Casimir bounds for V₁₆ as a closed ladder of 8 rungs with crossed diagonals

All 16 sites are V⁴⁺ (s = 1/2). H = Σ J Sᵢ·Sⱼ over 40 bonds (model values, cm⁻¹):
J = 40 on the path 1–2–…–16, 1–8, 1–9, 1–10, 1–16, 2–9, 2–10, 2–11, 3–10, 3–11, 3–12, 4–11, 4–12, 4–13, 5–12, 5–13, 5–14, 6–13, 6–14, 6–15, 7–14, 7–15, 7–16, 8–15, 8–16, 9–16
Bound E₀, the lowest of its 65,536 energies, by splitting H into solvable pieces.

Bounds are rounded outwards (lower ones down, upper ones up). Gaps, the slack and its shares come from the printed numbers.

If H is a sum of pieces, E₀ is at least the sum of their lowest eigenvalues. S(A) sums the spins on the sites A, so S(A)² = Σ s(s+1) + 2Σ Sᵢ·Sⱼ. Two such spins of sizes a and b, coupled to c (written a ⊗ b → c), have S(A)·S(B) = [c(c+1) − a(a+1) − b(b+1)]/2. Images are under the 4096 symmetries generated by (3 11), (8 16), (7 15), (6 14), (5 13), (4 12), (1 2)(3 8)(4 7)(5 6)(9 10)(11 16)(12 15)(13 14) and (1 8 7 6 5 4 3 2)(9 16 15 14 13 12 11 10).

Minimizing each bond, E₀ ≥ −40×40×(1/2)×(1/2 + 1) = −1200. That would need S₁·S(2,8,9,10,16) = −5×0.75 = −3.75, below its minimum −1.75.

A star is a site with some of its neighbours. A linear program shares the couplings among stars:
  20 S₁·S(2,8,9,10,16) ≥ −20×(1/2)×(5/2 + 1) = −35 [16 images]
Pairs in several pieces get their full J: 2×20 = 40 on 1–2, 1–9 (and pairs equivalent by symmetry). So E₀ ≥ −16×35 = −560. No weights do better: ⟨Sᵢ·Sⱼ⟩ = −0.375 on 1–2; −0.25 on 1–9 (and images) obeys all such inequalities at this energy. But it makes S(1,2,9,10)² = 3 + 2×(−4×0.375 − 2×0.25) = −1, below its minimum 0.

Adding triangles and tetrahedra:
  10 S₁·S(2,8,10,16) ≥ −10×(1/2)×(2 + 1) = −15 [16 images]
  10 S(1,2,9,10)² ≥ 0 [8 images]
Pairs in several pieces get their full J: 20 + 2×10 = 40 on 1–2; 2×20 = 40 on 1–9 (and pairs equivalent by symmetry). Subtract the squares' s(s+1) terms, 320×0.75 = 240. So E₀ ≥ −16×15 − 240 = −480. Bicliques such as S(1,9)·S(2,8,10,16) gain nothing.

S(A)², S(B)² and S(A)·S(B) commute, so mixed pieces are solvable too, bonded or not:
  20 S(1,9)·S(2,8,10,16) + 20 S(1,9)² is least at 1 ⊗ 2 → 1: 20×(−3) + 20×2 = −20 [8 images]
Pairs in several pieces get their full J: 2×20 = 40 on 1–2 (and pairs equivalent by symmetry). Subtract the squares' s(s+1) terms, 320×0.75 = 240. So E₀ ≥ −8×20 − 240 = −400.

Any state's mean energy bounds E₀ from above. A collinear state with 2, 4, 6, 8, 10, 12, 14, 16 down frustrates 1–9, 2–10, 3–11, 4–12, 5–13, 6–14, 7–15, 8–16 and gives −32×10 + 8×10 = −240. In a coupled state Sᵢ acts as gᵢS(A) (projection theorem), with g = 1 at first. Joining A to B adds the energy K times the product S(A)·S(B), where K = Σ J gᵢgⱼ over the bonds between them:
  Align S(1,9) to 1: g = 1/2, inner bonds 40×0.25 = 10.
  Align S(2,8,10,16) to 2: g = 1/4, inner bonds 2×40×0.25 = 20.
  Align S(3,11) to 1: g = 1/2, inner bonds 40×0.25 = 10.
  Align S(4,12) to 1: g = 1/2, inner bonds 40×0.25 = 10.
  Align S(5,7,13,15) to 2: g = 1/4, inner bonds 2×40×0.25 = 20.
  Align S(6,14) to 1: g = 1/2, inner bonds 40×0.25 = 10.
  S(5,7,13,15) with S(6,14), 2 ⊗ 1 → 1: product (2 − 6 − 2)/2 = −3, K = 8×40×(1/4)×(1/2) = 40, energy −120; g scales by (6 − 3)/2 = 3/2 and −1/2.
  S(1,9) with S(2,8,10,16), 1 ⊗ 2 → 1: product (2 − 2 − 6)/2 = −3, K = 8×40×(1/4)×(1/2) = 40, energy −120; g scales by (2 − 3)/2 = −1/2 and 3/2.
  S(1,2,8,9,10,16) with S(4,12), 1 ⊗ 1 → 2: product (6 − 2 − 2)/2 = 1, K = 0, energy 0; g scales by 1/2 and 1/2.
  S(1,2,4,8,9,10,12,16) with S(5,6,7,13,14,15), 2 ⊗ 1 → 1: product (2 − 6 − 2)/2 = −3, K = 4×40×(1/4)×(3/8) + 4×40×(3/16)×(3/8) = 26.25, energy −78.75; g scales by (6 − 3)/2 = 3/2 and −1/2.
  S(1,2,4…10,12…16) with S(3,11), 1 ⊗ 1 → 0: product (0 − 2 − 2)/2 = −2, K = 4×40×(9/32)×(1/2) + 4×40×(3/8)×(1/2) = 52.5, energy −105.
So E₀ ≤ 4×10 + 2×20 − 2×120 − 78.75 − 105 = −343.75, with S = 0.

method | certified E₀ | relative gap to −373.47
40 bonds | ≥ −1200.00 | 221%
+ 416 stars | ≥ −560.00 | 50%
+ 40 triangles and tetrahedra | ≥ −480.00 | 29%
+ 96 bicliques | ≥ −480.00 | 29%
8 pieces as above | ≥ −400.00 | 7.1%
SDP, ⟨O†O⟩ ≥ 0 for O linear in the spins (5 moments, <0.1 s) | ≥ −720.01 | 93%
SDP, O quadratic (59 moments, 0.1 s) | ≥ −377.18 | 0.99%
collinear | ≤ −240.00 | 36%
coupled | ≤ −343.75 | 8.0%
matrix-product state (19 multiplets kept, S = 0, 0.9 s) | ≤ −373.47 | 0

Uncertified ⟨Sᵢ·Sⱼ⟩, averaged over images, in the matrix-product state (coupled state in brackets): −0.354 (−0.331) on 1–2, 0.250 (0.250) on 1–9. The last split's slack, −373.47 + 400 = 26.53, divides among its pieces by how far their means in that state (from unrounded correlations) exceed their minima:
piece | mean | minimum | share with images
20 S(1,9)·S(2,8,10,16) + 20 S(1,9)² | −16.68 | −20 | 100%